Both bounds from the moments of r₁₂: masses 1 and 1 with the repulsion 1/(2r²)

In the 3D continuum, two particles around a fixed centre have, in scaled units,
H = p₁²/2 + p₂²/2 − 1/r₁ − 1/r₂ + V, with V = 1/(2r₁₂²).
Bound the lowest energy E.

Final and intermediate bounds are rounded outwards (lower ones down, upper ones up), with their terms rounded in the safe direction and Δ down. Gaps come from the printed bounds.

1. The bare state. Without V the ground state is φ = exp(−r₁ − r₂), at −1, and the next level is 3/8 higher. That alone gives E ≥ −1. Convolving the two clouds gives u = r₁₂ the density (u²/2 + u³ + 2u⁴/3)e^(−2u), so
⟨1/u²⟩ = 2/3, ⟨1/u⟩ = 5/8, ⟨u⟩ = 35/16, ⟨u²⟩ = 6, ⟨u³⟩ = 315/16, ⟨u⁴⟩ = 75, ⟨u⁵⟩ = 10395/32, ⟨u⁶⟩ = 1575.

2. Lower bounds. For any f(u), write ⟨f⟩φ as fφ plus a part orthogonal to φ. A state's overlap with the first is limited by its ⟨V⟩, and with the second by its excitation energy, through Cauchy–Schwarz. So E ≥ −1 + Δ whenever 0 < Δ < 3/8 and ⟨f⟩²/Δ ≥ ⟨f²/V⟩ + Var f/(3/8 − Δ).
f = 1 is Bazley's choice: ⟨1/V⟩ ≤ 12 allows Δ = 0.0833, so E ≥ −0.9167.
f = 1 − 0.19u: f² = 1 − 0.38u + 0.0361u², ⟨f⟩ ≥ 0.58437, ⟨f²/V⟩ ≤ 2.4525 and Var f ≤ 0.04386. As 0.58437²/0.1297 ≥ 2.4525 + 0.04386/(3/8 − 0.1297), E ≥ −0.8703.
f = 1 − 0.35u + 0.032u²: f² = 1 − 0.7u + 0.1865u² − 0.0224u³ + 0.001024u⁴, ⟨f⟩ ≥ 0.42637, ⟨f²/V⟩ ≤ 1.0851 and Var f ≤ 0.04176. As 0.42637²/0.1436 ≥ 1.0851 + 0.04176/(3/8 − 0.1436), E ≥ −0.8564.

3. Upper bounds. The trial state g(u)φ lies ⟨g′² + Vg²⟩/⟨g²⟩ above −1.
g = 1: E ≤ −1 + 0.33334 ≤ −0.6666.
g = 1 + 0.8u: g² = 1 + 1.6u + 0.64u² and g′² = 0.64, so E ≤ −1 + (0.64 + 1.1534)/8.34 ≤ −0.7849.
g = 1 + 0.9u − 0.03u²: g² = 1 + 1.8u + 0.75u² − 0.054u³ + 0.0009u⁴ and g′² = 0.81 − 0.108u + 0.0036u², so E ≤ −1 + (0.5954 + 1.2145)/8.4418 ≤ −0.7856.

Result: −0.8564 ≤ E ≤ −0.7856. Relative to the trial energy's rise above step 1, 0.2144, the gaps are 61.1% (constant f), 39.5% (linear f) and 33.0% (quadratic f).

Second case. Two particles around a fixed centre have, in scaled units,
H = p₁²/2 + p₂²/2 − 1/r₁ − 1/r₂ + V, with V = 1/(3r₁₂²).

1. The bare state. As in the last case.

2. Lower bounds. Now E ≥ −1 + Δ whenever 0 < Δ < 3/8 and ⟨f⟩²/Δ ≥ ⟨f²/V⟩ + Var f/(3/8 − Δ).
f = 1 is Bazley's choice: ⟨1/V⟩ ≤ 18 allows Δ = 0.0555, so E ≥ −0.9445.
f = 1 − 0.2u: f² = 1 − 0.4u + 0.04u², ⟨f⟩ ≥ 0.5625, ⟨f²/V⟩ ≤ 3.375 and Var f ≤ 0.04860. As 0.5625²/0.0892 ≥ 3.375 + 0.04860/(3/8 − 0.0892), E ≥ −0.9108.
f = 1 − 0.38u + 0.036u²: f² = 1 − 0.76u + 0.2164u² − 0.02736u³ + 0.001296u⁴, ⟨f⟩ ≥ 0.38475, ⟨f²/V⟩ ≤ 1.2630 and Var f ≤ 0.04642. As 0.38475²/0.1032 ≥ 1.2630 + 0.04642/(3/8 − 0.1032), E ≥ −0.8968.

3. Upper bounds. The trial state g(u)φ lies ⟨g′² + Vg²⟩/⟨g²⟩ above −1.
g = 1: E ≤ −1 + 0.22223 ≤ −0.7777.
g = 1 + 0.4u: g² = 1 + 0.8u + 0.16u² and g′² = 0.16, so E ≤ −1 + (0.16 + 0.44223)/3.71 ≤ −0.8376.
g = 1 + 0.6u − 0.04u²: g² = 1 + 1.2u + 0.28u² − 0.048u³ + 0.0016u⁴ and g′² = 0.36 − 0.096u + 0.0064u², so E ≤ −1 + (0.1884 + 0.53376)/4.48 ≤ −0.8388.

Result: −0.8968 ≤ E ≤ −0.8388. Relative to the trial energy's rise above step 1, 0.1612, the gaps are 65.6% (constant f), 44.7% (linear f) and 36.0% (quadratic f).

Third case. Two particles around a fixed centre have, in scaled units,
H = p₁²/2 + p₂²/2 − 1/r₁ − 1/r₂ + V, with V = 1/(4r₁₂²).

1. The bare state. As in the last case.

2. Lower bounds. Now E ≥ −1 + Δ whenever 0 < Δ < 3/8 and ⟨f⟩²/Δ ≥ ⟨f²/V⟩ + Var f/(3/8 − Δ).
f = 1 is Bazley's choice: ⟨1/V⟩ ≤ 24 allows Δ = 0.0416, so E ≥ −0.9584.
f = 1 − 0.2u: f² = 1 − 0.4u + 0.04u², ⟨f⟩ ≥ 0.5625, ⟨f²/V⟩ ≤ 4.5 and Var f ≤ 0.04860. As 0.5625²/0.0679 ≥ 4.5 + 0.04860/(3/8 − 0.0679), E ≥ −0.9321.
f = 1 − 0.39u + 0.038u²: f² = 1 − 0.78u + 0.2281u² − 0.02964u³ + 0.001444u⁴, ⟨f⟩ ≥ 0.37487, ⟨f²/V⟩ ≤ 1.5888 and Var f ≤ 0.04659. As 0.37487²/0.0804 ≥ 1.5888 + 0.04659/(3/8 − 0.0804), E ≥ −0.9196.

3. Upper bounds. The trial state g(u)φ lies ⟨g′² + Vg²⟩/⟨g²⟩ above −1.
g = 1: E ≤ −1 + 0.16667 ≤ −0.8333.
g = 1 + 0.3u: g² = 1 + 0.6u + 0.09u² and g′² = 0.09, so E ≤ −1 + (0.09 + 0.28292)/2.8525 ≤ −0.8692.
g = 1 + 0.4u − 0.03u²: g² = 1 + 0.8u + 0.1u² − 0.024u³ + 0.0009u⁴ and g′² = 0.16 − 0.048u + 0.0036u², so E ≤ −1 + (0.0766 + 0.30490)/2.945 = −5127/5890 ≤ −0.8704.

Result: −0.9196 ≤ E ≤ −0.8704. Relative to the trial energy's rise above step 1, 0.1296, the gaps are 67.9% (constant f), 47.6% (linear f) and 38.0% (quadratic f).